Ground state of a quantum graph with one independent loop and nine Dirichlet ends

The wires are AB, AD, BC, CF, DE, EG, FH, FI, HJ, IJ, AO, BO, CO, DO, EO, FO, HO, IO, JO of length 1. On each, the Hamiltonian is −d²/dx². At an end marked O, ψ = 0. At the vertices A to J, ψ is continuous and its outgoing slopes add up to zero. Bound the lowest level λ₁.

Bounds are rounded outwards (lower ones down, upper ones up), and the tabulated energies are rounded up. Gaps come from the printed bounds.

The total length is 19, and cutting EG would isolate a part from O, so rearrangement onto an interval with one free end gives λ₁ ≥ π²/1444 ≥ 0.00683.

The torsion function w solves −w″ = 1. Its vertex values, named after the vertices, obey Σ(own − neighbour's)/ℓ = Σℓ/2, summed over a vertex's wires, of lengths ℓ:

6A − 2B − 2D = 3
−2A + 6B − 2C = 3
−2B + 6C − 2F = 3
−2A + 6D − 2E = 3
−2D + 6E − 2G = 3
−C + 4F − H − I = 2
−2E + 2G = 1
−2F + 6H − 2J = 3
−2F + 6I − 2J = 3
−2H − 2I + 6J = 3

So (A, B, C, D, E, F, G, H, I, J) = (535, 531, 542, 558, 623, 579, 795, 543, 543, 534)/344.

wire | ℓ | w, with x from the first end | maximum | ∫w | ∫w²
AB | 1 | 535/344 + 21x/43 − x²/2 | 1.674 at x = 21/43 | 1.633 | 2.667
AD | 1 | 535/344 + 195x/344 − x²/2 | 1.716 at x = 195/344 | 1.672 | 2.797
BC | 1 | 531/344 + 183x/344 − x²/2 | 1.685 at x = 183/344 | 1.643 | 2.701
CF | 1 | 271/172 + 209x/344 − x²/2 | 1.760 at x = 209/344 | 1.713 | 2.936
DE | 1 | 279/172 + 237x/344 − x²/2 | 1.859 at x = 237/344 | 1.800 | 3.244
EG | 1 | 623/344 + x − x²/2 | 2.311 at G | 2.144 | 4.621
FH | 1 | 579/344 + 17x/43 − x²/2 | 1.761 at x = 17/43 | 1.714 | 2.941
FI | 1 | 579/344 + 17x/43 − x²/2 | 1.761 at x = 17/43 | 1.714 | 2.941
HJ | 1 | 543/344 + 163x/344 − x²/2 | 1.691 at x = 163/344 | 1.649 | 2.720
IJ | 1 | 543/344 + 163x/344 − x²/2 | 1.691 at x = 163/344 | 1.649 | 2.720
AO | 1 | 535/344 − 363x/344 − x²/2 | 1.555 at A | 0.861 | 0.944
BO | 1 | 531/344 − 359x/344 − x²/2 | 1.544 at B | 0.855 | 0.931
CO | 1 | 271/172 − 185x/172 − x²/2 | 1.576 at C | 0.871 | 0.967
DO | 1 | 279/172 − 193x/172 − x²/2 | 1.622 at D | 0.894 | 1.021
EO | 1 | 623/344 − 451x/344 − x²/2 | 1.811 at E | 0.989 | 1.253
FO | 1 | 579/344 − 407x/344 − x²/2 | 1.683 at F | 0.925 | 1.093
HO | 1 | 543/344 − 371x/344 − x²/2 | 1.578 at H | 0.873 | 0.970
IO | 1 | 543/344 − 371x/344 − x²/2 | 1.578 at I | 0.873 | 0.970
JO | 1 | 267/172 − 181x/172 − x²/2 | 1.552 at J | 0.859 | 0.941

For a positive function, the least value of −w″/w is a lower bound (Barta), so λ₁ ≥ 1/max w ≥ 0.4327. As a trial state, w gives λ₁ ≤ ∫w/∫w² ≈ 25.33/39.38, at most 0.6433.

Grounding one more vertex (ψ = 0 there) gives a lowest level of at most λ₂. The new torsion function peaks at 2 for A, 57/26 for B, 77/34 for C, 1.740 for D, 1.752 for E, 2.292 for F, 1.757 for G, 2.305 for H, 2.305 for I and 2.307 for J. With D grounded it has A = 190/203, B = 531/406, C = 302/203, E = 1, F = 48/29, G = 3/2, H = 318/203, I = 318/203, J = 627/406 and peaks on FH and on FI, so Barta gives λ₂ ≥ 0.574.

With more digits, the energy of w is 25.330/39.377 ≈ 0.6433, and its variance is 19/39.377 − 0.6433² ≈ 0.0687. Temple's inequality needs λ₂ above that energy, so 0.574 is of no use with w. Each further step solves −v″ = w and replaces w by v. The table gives its energy and variance, and Temple's bound both with λ₂ ≥ 0.574 and with λ₂ ≥ 0.707, which an exact count of levels proves.

step | upper | variance | lower, with 0.574 | with 0.707 | smaller gap/upper | time so far
1 | 0.6433 | 0.0687 | no bound | no bound | – | <1 ms
2 | 0.6323 | 0.00202 | no bound | 0.6052 | 4.3% | 3 ms
3 | 0.6278 | 0.00127 | no bound | 0.6117 | 2.6% | 6 ms
4 | 0.6245 | 0.00096 | no bound | 0.6128 | 1.9% | 8 ms

With the bound on λ₂ at 1.13 times the last energy, this converges slowly. On a wire of length ℓ, a solution of energy k² is fixed by its end values, which allows an exact count. The number of levels below k² is Σ⌊kℓ/π⌋ plus the number of negative Gaussian pivots of the vertex matrix with diagonal Σ cot kℓ and off-diagonals −1/sin kℓ.

Here every kℓ is below π, so only the pivots count.

k | pivots, A to J | count
0.7831 | 3.01, 2.35, 2.16, 2.08, 2.05, 3.04, 0.019, 2.17, 1.85, 0.0030 | 0
0.7832 | 3.01, 2.35, 2.16, 2.08, 2.05, 3.04, 0.019, 2.17, 1.84, −0.016 | 1

The count alone gives 0.61324 ≤ λ₁ ≤ 0.61341.